Bounds on CH₃⁷⁺ (centred triangle, R = 1 bohr) carried over from other molecules

Two electrons move in the continuum around fixed nuclei: H(1), H(2) and H(3) form an equilateral triangle, at a distance R from C at its centre, where R = 1. In atomic units Ĥ = h₁ + h₂ + 1/r₁₂, with h = −∇²/2 − 6/r_C − 1/r_H(1) − 1/r_H(2) − 1/r_H(3). Energies omit the nuclear repulsion, 3·6/1 + 3·1/1.732 ≈ 19.732. The point group is D3h, with C at (0, 0, 0), H(1) at (1.00, 0, 0), H(2) at (−0.50, 0.87, 0) and H(3) at (−0.50, −0.87, 0). How well do certified results for other charges and sizes bound the energy E of its lowest singlet and triplet, with no new integral?

Bounds are rounded outwards (lower ones down, upper ones up), with L/κ and its weighted sum rounded down and the cost of missing charge up. Percentages come from the printed numbers.

Let another molecule have the certified lower bound L, and fit on some of these centres when enlarged κ times. Scaling gives κT − ΣZ/r + 1/r₁₂ ≥ L/κ with its charges Z, where T is the kinetic energy. Averaging over equivalent placings shares those charges out. From a library of solved molecules of comparable charge and size, a linear program picks some, with weights w that use no more repulsion than Ĥ has (Σw ≤ 1), and leave a share t = 1 − Σwκ ≥ 0 of T. If charges totalling z are missing once w is rounded down, they and tT are bounded like a hydrogenic atom, which costs z²/t for singlets and 5z²/(8t) for triplets. Then E is at least Σ wL/κ less that cost. Each row names a molecule, its charges and the centres that it is put on, and κ is the first two centres' distance here over that in the molecule (rounded up if irrational). The linear program is run with molecules of up to two, three and then four centres, and a run is left out if it closes under a tenth of the remaining gap to the direct upper bound below.

singlets of diatomics | L | κ | Z at C | Z at H(1) | L/κ | w
NeBe¹²⁺ (10, 4) on C, H(1) | −110.082 | 1/0.5 = 2 | 10 | 4/3 | −55.041 | 3/23
BHe⁵⁺ (5, 2) on C, H(1) | −25.252 | 1/1.25 = 0.8 | 5 | 2/3 | −31.565 | 15/23
BLi⁶⁺ (5, 3) on C, H(1) | −28.180 | 1/1 = 1 | 5 | 1 | −28.180 | 1/23
NC¹¹⁺ (7, 6) on C, H(1) | −56.939 | 1/1 = 1 | 7 | 2 | −56.939 | 4/23
weighted sum |  | 1 | 6 | 1 | −38.8928 | 1

No charge is missing, so E ≥ −38.8928.

singlets of up to three centres | L | κ | Z at C | Z at H(1) | L/κ | w
CH₂⁶⁺ (1, 6, 1) on H(1), C, H(2) | −36.412 | 1/1 = 1 | 6 | 2/3 | −36.412 | 0.428
BeHe₂⁶⁺ (2, 4, 2) on H(1), C, H(2) | −19.019 | 1/1.5 = 2/3 | 4 | 4/3 | −28.529 | 0.5
BHe⁵⁺ (5, 2) on C, H(1) | −25.252 | 1/1.25 = 0.8 | 5 | 2/3 | −31.565 | 0.071
weighted sum |  | 1534/1875 | 4.923 | 1499/1500 | −32.0900 | 0.999

With z = 1.077 + 3·1/1500 and t = 341/1875, E ≥ −32.0900 − 6.4017 = −38.4917. From above, the library's best singlet trial function for this shape, that of BH₃⁶⁺ (5, 1, 1, 1) on C, H(1), H(2), H(3), with κ = 0.8, has T ≤ 22.027, 1/r₁₂ ≤ 2.815 and Σ1/r ≥ 9.373 at C and 1.601 at H(1)/H(2)/H(3), so E ≤ 22.027/0.8² + (2.815 − 6·9.373 − 3·1.601)/0.8 ≤ −38.365.

triplets of diatomics | L | κ | Z at C | Z at H(1) | L/κ | w
NeBe¹²⁺ (10, 4) on C, H(1) | −82.506 | 1/0.5 = 2 | 10 | 4/3 | −41.253 | 0.112
BHe⁵⁺ (5, 2) on C, H(1) | −19.284 | 1/1.25 = 0.8 | 5 | 2/3 | −24.105 | 0.704
N₂¹²⁺ (7, 7) on C, H(1) | −65.329 | 1/0.8 = 1.25 | 7 | 7/3 | −52.264 | 0.112
OB¹¹⁺ (8, 5) on C, H(1) | −56.676 | 1/1 = 1 | 8 | 5/3 | −56.676 | 0.07
weighted sum |  | 0.9972 | 5.984 | 299/300 | −31.4112 | 0.998

With z = 0.016 + 3·1/300 and t = 0.0028, E ≥ −31.4112 − 0.1509 = −31.5621.

triplets of up to three centres | L | κ | Z at C | Z at H(1) | L/κ | w
CH₂⁶⁺ (1, 6, 1) on H(1), C, H(2) | −25.576 | 1/1 = 1 | 6 | 2/3 | −25.576 | 0.5
BeHe₂⁶⁺ (2, 4, 2) on H(1), C, H(2) | −15.496 | 1/1.5 = 2/3 | 4 | 4/3 | −23.244 | 0.5
weighted sum |  | 5/6 | 5 | 1 | −24.4100 | 1

With z = 1 and t = 1/6, E ≥ −24.4100 − 3.7500 = −28.1600.

triplets of up to four centres | L | κ | Z at C | Z at H(1) | L/κ | w
BeH₃⁵⁺ (4, 1, 1, 1) on C, H(1), H(2), H(3) | −13.899 | 1/1.25 = 0.8 | 4 | 1 | −17.374 | 0.045
BH₃⁶⁺ (5, 1, 1, 1) on C, H(1), H(2), H(3) | −19.418 | 1/1.25 = 0.8 | 5 | 1 | −24.273 | 0.954
weighted sum |  | 0.7992 | 4.95 | 0.999 | −23.9383 | 0.999

With z = 1.05 + 3·0.001 and t = 0.2008, E ≥ −23.9383 − 3.4513 = −27.3896. From above, the library's best triplet trial function for this shape, that of BH₃⁶⁺ (5, 1, 1, 1) on C, H(1), H(2), H(3), with κ = 0.8, has T ≤ 15.054, 1/r₁₂ ≤ 1.043 and Σ1/r ≥ 6.103 at C and 1.666 at H(1)/H(2)/H(3), so E ≤ 15.054/0.8² + (1.043 − 6·6.103 − 3·1.666)/0.8 ≤ −27.194.

Solving this system directly shows the losses. In brackets is each bound's distance from the direct upper bound, relative to the ionization energy (the ion's ground energy, from a separate trial function, less this level's upper bound: −21.000 + 38.407 = 17.407 for ¹A₁′, −21.000 + 27.236 = 6.236 for ³E′):

spin | direct enclosure | direct, without electron repulsion | carried lower bounds | carried upper bound
singlet | [−38.40755018, −38.40754160] | −42.006 (21%) | −38.8928 (2.8%), −38.4917 (0.48%) | −38.365 (0.24%)
triplet | [−27.236757, −27.236212] | −28.580 (22%) | −31.5621 (69%), −28.1600 (15%), −27.3896 (2.5%) | −27.194 (0.68%)

The carried bounds alone put the triplet at least 10.9754 above the singlet.